Band minimum with Raman-type spin–orbit coupling, in a rectangular lattice with plane group p2mg

A spin-½ particle in the infinite plane has H = p² + 0.6 p₁σy + 0.1 σz + V, where p₁ and p₂ are the components of −i∇ along ∇x and across it (on the side of ∇y), and

V = 1.5 C₁ + C₂
C₁ = sin x sin y
C₂ = cos 2x cos y

The coordinates are the phases bᵢ·r of the cell's reciprocal basis, so ∇² = ∂x² + 0.75∂y², with energies in units of ħ²b₁²/2m. Reciprocal vectors G = (h, j) have integer entries, and |G|² = h² + 0.75j². Bound its least energy E₁ over all Bloch vectors.

Bounds are rounded outwards (lower ones down, upper ones up), and squared distances are rounded up. Percentages come from the printed numbers.

Term by term V ≥ −(1.5×1 + 1×1) = −2.5, and subdividing the cell proves V ≥ v = −1.81. First bound E₀, the least energy of p² + V, whose eigenfunction is positive and so fully symmetric.

function | t = p² | mean square
f₁ = 1 | 0 | 1
f₂ = sin x sin y | 1.75 | 1/4
f₃ = cos 2y | 3 | 1/2
f₄ = cos 2x | 4 | 1/2
f₅ = sin x sin 2y | 4 | 1/4
f₆ = cos 2x cos y | 4.75 | 1/4
f₇ = cos 2x cos 2y | 7 | 1/4
f₈ = sin 3x sin 2y | 12 | 1/4

C₁f₁ = f₂
C₂f₁ = f₆
Vf₁ = 1.5 f₂ + f₆
C₁f₂ = (1/4) f₁ − (1/4) f₃ − (1/4) f₄ + (1/4) f₇
C₂f₂ = −(1/4) f₅ + (1/4) f₈
Vf₂ = 0.375 f₁ − 0.375 f₃ − 0.375 f₄ − 0.25 f₅ + 0.375 f₇ + 0.25 f₈

Orthogonal to f₁ and f₂, p² + V ≥ t + v ≥ 0.75 − 1.81 = −1.06. So E = −1.061 is a lower bound if the Schur complement of p² + V − E on f₁ and f₂ is nonnegative. Each other function lowers that by at most the product of its couplings over t + v − E, which leaves [[a, b], [b, c]], with
a = 1.061 − 0.25/4.001 ≥ 0.9985
c = 0.70275 − 0.0703125/2.251 − 0.0859375/3.251 − (9/256)/6.251 − 0.015625/11.251 ≥ 0.638
b = 0.375
As a > 0 and ac ≥ b², E₀ ≥ −1.061. From above, f₁ + u f₂ has energy (0.75 u + 0.4375 u²)/(1 + 0.25 u²), and u = −0.74 gives E₀ ≤ −0.277. More functions give −0.3445 ≤ E₀ ≤ −0.3444.

Without V the least energy is min [p² − √(0.36 p² + 0.01)] = −53/450, so E₁ ≥ −1.928. Multiplying the minimizing spinor plane wave by that eigenfunction gives E₁ ≤ E₀ − 53/450 ≤ −0.462. Completing squares, H = (p₁ + 0.3σy)² + p₂² − 0.09 + 0.1σz + V. A gauge field, even a matrix one, can't bring the kinetic energy below that of the spinor's modulus, so this diamagnetic inequality gives E₁ ≥ E₀ − 0.09 − 0.1 ≥ −0.535. Or give a share s of p² to the spin terms and the rest to V, and add the two parts' least energies. These rows include the best of s = 0.1, 0.2, …, 0.9:

s | spin part ≥ | lattice part ≥ | E₁ ≥
0.2 | −0.456 | −0.416 | −0.872
0.4 | −0.237 | −0.519 | −0.756
0.6 | −0.167 | −0.679 | −0.846

V's symmetries, with the spin turned to match and time reversed for each reflection, leave 1/4 of the zone, a quadrilateral with corners Γ = (0, 0), Y = (0, 1/2), X = (1/2, 0) and S = (1/2, 1/2). Keep 142 spinor waves, and use H ≥ p² − 0.6 |p| − 1.91 on the rest, with |p| ≥ |G| − max |k|, in a Schur complement at energy 0.5, to get a lower matrix. Cut the domain into cells, and let μ be the lower matrix's least eigenvalue at k, which is at most the lowest band there. For any point c, μ − |k − c|² is concave in k, so its least value at the corners bounds the whole cell. With rounded entries, eight triangles give E₁ ≥ −0.490:

corners | μ there | c | squared distance to c | least difference
Γ, (0, 1/4), (1/4, 1/4) | −0.473, −0.444, −0.445 | (0.09, 0.09) | 0.015, 0.028, 0.045 | −0.490
Γ, (1/8, 0), (1/8, 1/8) | −0.473, −0.475, −0.468 | (0.07, 0.03) | 0.006, 0.004, 0.010 | −0.479
(0, 1/4), Y, (1/4, 1/4) | −0.444, −0.371, −0.445 | (0.13, 0.25) | 0.017, 0.064, 0.015 | −0.461
(1/8, 0), (1/4, 0), (1/8, 1/8) | −0.475, −0.475, −0.468 | (0.19, 0.03) | 0.005, 0.005, 0.011 | −0.480
(1/8, 1/8), (1/4, 0), (1/4, 1/4) | −0.468, −0.475, −0.445 | (0.2, 0.05) | 0.010, 0.005, 0.033 | −0.480
(1/4, 0), X, (1/4, 1/4) | −0.475, −0.436, −0.445 | (0.3, 0.05) | 0.005, 0.042, 0.033 | −0.480
(1/4, 1/4), Y, S | −0.445, −0.371, −0.371 | (0.25, 0.34) | 0.007, 0.082, 0.082 | −0.453
(1/4, 1/4), X, S | −0.445, −0.436, −0.371 | (0.39, 0.16) | 0.026, 0.032, 0.099 | −0.471

Ritz's value at about (0.191, 0), found by the bisection below, gives E₁ ≤ −0.475733. The slack is the distance to the best upper bound, as a share of E₀ − E₁ ≈ 0.131. Now bisect the worst cell repeatedly, each half keeping its parent's bound if that is better. Here the corner values and distances aren't rounded.

method | E₁ ≥ | slack | time
diamagnetic | −0.535 | 45% | –
sharing, s = 0.4 | −0.756 | 214% | –
two triangles | −0.539 | 48% | 31 ms
eight triangles | −0.488 | 9.4% | 0.2 s
30 triangles | −0.47590 | 0.13% | 0.7 s
120 triangles | −0.475744 | 0.0084% | 2.9 s

So −0.475744 ≤ E₁ ≤ −0.475733. At Γ the band is at least −0.4727, so the minimum isn't there. The spin terms gain between 1.11 and 1.12 times what they do without V. At other couplings:

spin–orbit terms times | E₀ − E₁ | without V | a near-best k
0.5 | [0.106, 0.107] | 0.100 | (0, 0)
1 | [0.131, 0.132] | 0.118 | (0.19, 0)
1.5 | [0.222, 0.223] | 0.215 | (0.43, 0)